Diffusion coefficient of a generalized exclusion process with up to 3 particles a site

Each site of an infinite chain holds 0 to 3 particles. Strings of adjacent sites change at these rates:
10 ⇌ 01: 1 both ways
11 ⇌ 02: 4 both ways
12 ⇌ 03: 1 both ways
20 ⇌ 11: 4 both ways
21 ⇌ 12: 1 both ways
22 ⇌ 13: 4 both ways
30 ⇌ 21: 1 both ways
31 ⇌ 22: 4 both ways
32 ⇌ 23: 4 both ways
In equilibrium the sites are independent, and 0, 1, 2, 3 have probabilities 1/4, 1/4, 1/4, 1/4. Particles are conserved, so there is no gap: if nothing else is conserved, hydrodynamics predicts that a wave of small wave number k relaxes at the rate Dk². Bound the Green–Kubo coefficient D.

Bounds are rounded outwards (lower ones down, upper ones up). Percentages come from the printed bounds, and the one after “at least” is rounded down.

The density is 3/2, and the particle number's variance per site is χ = 5/4. By the Varadhan–Spohn formula, Dχ is the infimum of ΣPc(d + δG)². The sum is over the forward moves, of probability P, rate c and particle displacement d, and δG is the change in any weighted count G of local patterns. G = 0 gives Dχ ≤ (1/16) + (1/16)(4) + (1/16) + (1/16)(4) + (1/16) + (1/16)(4) + (1/16) + (1/16)(4) + (1/16)(4) = 3/2, so D ≤ 6/5.

Upper bounds. Let N count a pattern, with * for any site. Scaling one count optimally removes b²/A, where b = ΣPc·d·δG and A = ΣPc·δG². For G = N(23) − N(32), the flux Pc splits by (d, δG) as (1, −1): 1/4, (1, 0): 217/256, (1, 1): 43/128, (1, 2): 17/256. The distinct gains from a pattern of up to 2 sites that contains no 0, alone or less its mirror image:
G | b | A | D ≤
N(12) | −3/64 | 17/32 | 1.197
N(13) | 1/16 | 83/128 | 1.196
N(23) | 7/64 | 27/64 | 1.178
N(12) − N(21) | −3/32 | 111/128 | 1.192
N(13) − N(31) | 1/8 | 25/32 | 1.184
N(23) − N(32) | 7/32 | 109/128 | 1.156
Together, N(23) − N(32), N(13) − N(31) and N(12) − N(21) have A = [[109,−71,60], [−71,100,−69], [60,−69,111]]/128 and b = (7/32, 1/8, −3/32). The weights −A⁻¹b = (−348/499, −280/499, 68/499) remove b·A⁻¹b, and give D ≤ 1.012.

Lower bounds. Take other reversible rates a, of either sign, on the same moves, such that forward minus backward rates in a window equal h(window less its last site) − h(window less its first). Then ΣPa·δG = 0 for every G, and Cauchy–Schwarz gives Dχ ≥ (ΣPad)²/Σ(Pa²/c).
With each rule padded to 2 sites, take a = 2 for 10→01, 3 for 11→02, 7 for 12→03, 3 for 20→11, 8 for 21→12, 5 for 22→13, 7 for 30→21, 5 for 31→22, 4 for 32→23. Then h = 2[1] + 3[2] + 7[3], where brackets test a pattern. So Dχ ≥ (11/4)²/(187/16), and D ≥ 44/85.

Optimizing over all patterns, or all such rates, within a window:
sites | independent choices of a | D ≥ | D ≤ | seconds
2 | 3 | 0.5176 | 1.012 | <0.01
3 | 3 | 0.5176 | 0.9860 | 0.06
4 | 24 | 0.9195 | 0.9808 | 1
5 | 78 | 0.9373 | – | 2

So 0.9373 ≤ D ≤ 0.9808, a width of 4.4% of the upper bound. The uncorrelated estimate G = 0 is too high by at least 22%. With the same rates at other densities (a on 4 sites, G on 3):
density | bound from G = 0 | D ≥ | D ≤
51/410 | 1.232 | 1.210 | 1.212
9/20 | 1.206 | 1.096 | 1.109
51/20 | 2.028 | 1.891 | 1.928
1179/410 | 3.138 | 3.123 | 3.127